Be³⁺ in a spherical cavity with a harmonic potential: Temple and Lehmann bounds

In atomic units, H = −½∇² − 4/r + 0.03125r² acts in the 3D continuum region r < 3, with ψ = 0 at r = 3. Enclose E, the second level with ℓ = 2. Levels are counted within that sector.

Bounds, including intermediate ones, are rounded outwards (lower ones down, upper ones up). Gaps and percentages come from the printed numbers.

If E < ρ ≤ E₃, the third level, then (H − E)(H − ρ) ≥ 0. That gives Temple's E ≥ ⟨H⟩ − variance/(ρ − ⟨H⟩) whenever ⟨H⟩ < ρ. The term 0.03125r² is at least 0. Removing the wall at r = 3 lowers every level, to the Coulomb level n = 2 + 3 = 5, so E₃ ≥ −4²/(2·5²) = −0.3200. A share 0.32 of the kinetic energy holds −4/r above its level n = 3, −(8/9)/0.32. The other 0.68 sees the empty cavity, whose third level exceeds 8.436, so E₃ ≥ 0.68·8.436 − (8/9)/0.32 ≥ 2.958. The tangent 4/r ≤ 2/r² + 2 turns the empty cavity's Bessel order 5/2 into 3/2. That function's third positive zero exceeds 10.904, so E₃ ≥ 10.904²/18 − 2 ≥ 4.605. Rounding down, take ρ = 4.6.

Put r = 3x and write the radial function as r² f(x). On 0 < x < 1,
  Hf = [−16x f″ − 96f′ − (384 − 81x³)f]/(288x).
The measure is x⁶ dx, and f needs f(1) = 0. The first four basis functions are
  f₁ = 1 − x,  Hf₁ = −1/x + 4/3 + (9/32)x² − (9/32)x³
  f₂ = x − x²,  Hf₂ = −(1/3)/x − 5/9 + (4/3)x + (9/32)x³ − (9/32)x⁴
  f₃ = x² − x³,  Hf₃ = −7/9 + (4/3)x² + (9/32)x⁴ − (9/32)x⁵
  f₄ = x³ − x⁴,  Hf₄ = −(4/3)x + (2/3)x² + (4/3)x³ + (9/32)x⁵ − (9/32)x⁶
i, j | ⟨fᵢ, fⱼ⟩ | ⟨fᵢ, Hfⱼ⟩ | ⟨Hfᵢ, Hfⱼ⟩
1, 1 | 1/252 | 1/1760 | 20781/2050048
1, 2 | 1/360 | 1447/1330560 | 728087/61501440
2, 2 | 1/495 | 38249/25945920 | 5902969/415134720
1, 3 | 1/495 | 1549/1235520 | 98863/7547904
2, 3 | 1/660 | 81797/51891840 | ≈0.0160564928
3, 3 | 1/858 | 21601/12972960 | ≈0.0184285003
1, 4 | 1/660 | 7309/5765760 | 13332851/948879360
2, 4 | 1/858 | 1343/864864 | ≈0.0174808497
3, 4 | 1/1092 | 37909/23063040 | ≈0.0203190797
4, 4 | 1/1365 | 35643/21781760 | ≈0.0226421344

The 2×2 secular equation ε² − 3.18016ε − 1.14787 ≈ 0 has roots −0.32726 and 3.5075 (rounded up), so E ≤ 3.5075. Lehmann's vector, which maximizes the Temple bound, is near
  f = 2f₁ − f₂ = 2 − 3x + x²,
  Hf = −(5/3)/x + 29/9 − (4/3)x + (9/16)x² − (27/32)x³ + (9/32)x⁴,
with ⟨H⟩ = −15649/175968 ≈ −0.0889 and variance 1.085. Subtracting 1.085/4.689 ≈ 0.2314 gives E ≥ −0.321.
The 3×3 secular equation ε³ − 10.8656ε² + 13.7632ε + 7.25116 ≈ 0 has roots −0.39752, 1.9609 and 9.3023 (rounded up), so E ≤ 1.9609. Lehmann's vector is near
  f = 11f₁ − 28f₂ + 16f₃ = 11 − 39x + 44x² − 16x³,
  Hf = −(5/3)/x + 160/9 − (112/3)x + (2345/96)x² − (351/32)x³ + (99/8)x⁴ − (9/2)x⁵,
with ⟨H⟩ = 127249/62136 ≈ 2.0479 and variance 0.7403. Subtracting 0.7403/2.552 ≈ 0.2901 gives E ≥ 1.757.
The 4×4 secular equation ε⁴ − 25.26650ε³ + 134.6944ε² − 129.1566ε − 75.75822 ≈ 0 has roots −0.40360, 1.8646, 5.4991 and 18.307 (rounded up), so E ≤ 1.8646. Lehmann's vector is near
  f = 97f₁ − 329f₂ + 344f₃ − 116f₄ = 97 − 426x + 673x² − 460x³ + 116x⁴,
  Hf = (38/3)/x + 401/9 − 284x + (39227/96)x² − (13175/48)x³ + (6057/32)x⁴ − (1035/8)x⁵ + (261/8)x⁶,
with ⟨H⟩ ≈ 1.86640 and variance 0.01123. Subtracting 0.01123/2.734 ≈ 0.00411 gives E ≥ 1.86229.

More polynomials close the gap, which is given relative to Δ = E₃ − E ≈ 3.49:
functions | Ritz upper | Temple with Ritz's vector | Lehmann lower | gap/Δ | seconds
2 | 3.6 | −18.5 | −0.4 | 1.1 | 0.002
3 | 1.97 | 1.05 | 1.76 | 0.060 | 0.003
4 | 1.8646 | 1.8582 | 1.8623 | 6.6e-4 | 0.005
5 | 1.8646 | 1.8579 | 1.8623 | 6.6e-4 | 0.005
7 | 1.8642285 | 1.8642218 | 1.8642256 | 8.3e-7 | 0.009
9 | 1.86422826377 | 1.86422826253 | 1.86422826308 | 2.0e-10 | 0.01

The lower bound that each floor gives, with four functions (the last is min Hψ/ψ for a polynomial with two nodes):
floor | ρ | Lehmann
free atom | −0.32 | no bound
shared kinetic energy | 2.958 | 1.85763
inverse-square tangent | 4.605 | 1.86237
local energy | 5.35 | 1.86349
At ρ = 4.6, raising the lower bound from 1.8623 to 1.86422826308 closes 84% of the 4-function gap.

Local-energy bounds on the same level with ∂ψ/∂r = −σψ at r = 3:
σ | lower | upper
0 | 0.4629 | 0.4630
0.3 | 0.5955 | 0.5956
3 | 1.3039 | 1.3040
∞ (ψ = 0) | 1.8642 | 1.8643